Inner projections for two electrons on a 3-sphere, with screened Coulomb repulsion

Two electrons on the surface of a 3-sphere in ℝ⁴ have H = −½(∇₁² + ∇₂²) + V, with V = 10/(0.25r + r³) along the chord r, for unit radius. E is the lowest level of symmetry ¹Fᵉ, whose states are functions of r times (ζ₁z₂ − ζ₂z₁)(ζ₁² − ζ₂²), with ζ = x + iy.

Bounds are rounded outwards (lower ones down, upper ones up). Gaps come from the printed numbers.

Write the state as f(r) times the free state with orbital momenta 1 and 3. On f, H = 9 + K + V, and means ⟨…⟩ have the weight r⁶(4 − r²)^(5/2) on [0, 2]. Here Krᵏ = ¼k(k + 12) rᵏ − k(k + 5) rᵏ⁻², so Kr = −6/r + (13/4)r and Kr² = −14 + 7r². Its levels are 0, 7, 16, … ⟨Krᵏ⟩ = 0 and ⟨r⟩ = μ = (65536/15015)/π ≈ 1.389328 give ⟨r⁻¹⟩ = (13/24)μ, ⟨r²⟩ = 2, ⟨r³⟩ = (32/15)μ, ⟨r⁴⟩ = 9/2, ⟨r⁵⟩ = (256/51)μ, ⟨r⁶⟩ = 11 and ⟨r⁷⟩ = (4096/323)μ.

Schwarz's inequality gives V ≥ |g⟩⟨g|/⟨g²/V⟩ for any g. Choosing g = (K − ε)f makes this weaker repulsion solvable: it lifts as many of K's levels above ε as the quadratic form G = ⟨fg⟩ + ⟨g²/V⟩ has negative directions. Try f = 1 + (20/3)r, with Kf = −40/r + (65/3)r and 1/V = (0.25r + r³)/10:
⟨f²⟩ = ⟨1 + (40/3)r + (400/9)r²⟩ = 1 + (40/3)μ + 800/9 = 809/9 + (40/3)μ
⟨f Kf⟩ = ⟨−40/r − 800/3 + (65/3)r + (1300/9)r²⟩ = −(65/3)μ − 800/3 + (65/3)μ + 2600/9 = 200/9
⟨(0.25r + r³)f²⟩ = ⟨(1/4)r + (10/3)r² + (109/9)r³ + (40/3)r⁴ + (400/9)r⁵⟩ = (1/4)μ + 20/3 + (3488/135)μ + 60 + (102400/459)μ = 200/3 + (762493/3060)μ
⟨(0.25r + r³)f Kf⟩ = ⟨−10 − (200/3)r − (415/12)r² − (2075/9)r³ + (65/3)r⁴ + (1300/9)r⁵⟩ = 55/3 + (25480/153)μ
⟨(0.25r + r³)(Kf)²⟩ = ⟨400/r + (3500/3)r − (58175/36)r³ + (4225/9)r⁵⟩ = (650/3)μ + (3500/3)μ − (93080/27)μ + (1081600/459)μ = (4970/17)μ.
So G ≈ 62.8396 − 158.355ε + 41.2860ε², negative from 0.450 to 3.386. Hence E − 9 ≥ 3.386.

At ε = 3.437, one level must be lifted:
f = 1 − 3.2r − 0.33r²
g = 19.2/r + 1.183 + 0.5984r − 1.17579r²
⟨fg⟩ ≈ ⟨19.2/r − 60.257 − 9.5232r − 3.48106r² + 3.56506r³ + 0.388011r⁴⟩ ≈ −53.6884
⟨g²/V⟩ ≈ ⟨9.216/r + 1.13568 + 37.4735r + 3.44936r² + 2.37721r³ − 4.40863r⁴ − 0.207822r⁵ − 0.140719r⁶ + 0.138248r⁷⟩ ≈ 53.6783.
G ≈ −0.0101 < 0, so E − 9 ≥ 3.437. Bazley's projection on 1, 2, 4, 8 and 16 of K's eigenfunctions gives 3.020, 3.411, 3.43805, 3.438352644 and 3.438352687.

Building f from the first n of 1, r, r², …, with Rayleigh–Ritz in the same, encloses E − 9. Gaps are relative to V's shift of this level, about 3.44.
n | lower | upper | gap | time
2 | 3.4352 | 3.4409 | 0.17% | 60 ms
3 | 3.4375 | 3.4388 | 0.038% | 10 ms
4 | 3.43824 | 3.43839 | 0.0044% | 20 ms
6 | 3.43835253 | 3.43835276 | 6.7×10⁻⁶% | 30 ms
8 | 3.438352648 | 3.438352706 | 1.7×10⁻⁶% | 40 ms
So, with Bazley's lower bound, 12.438352687 ≤ E ≤ 12.438352706.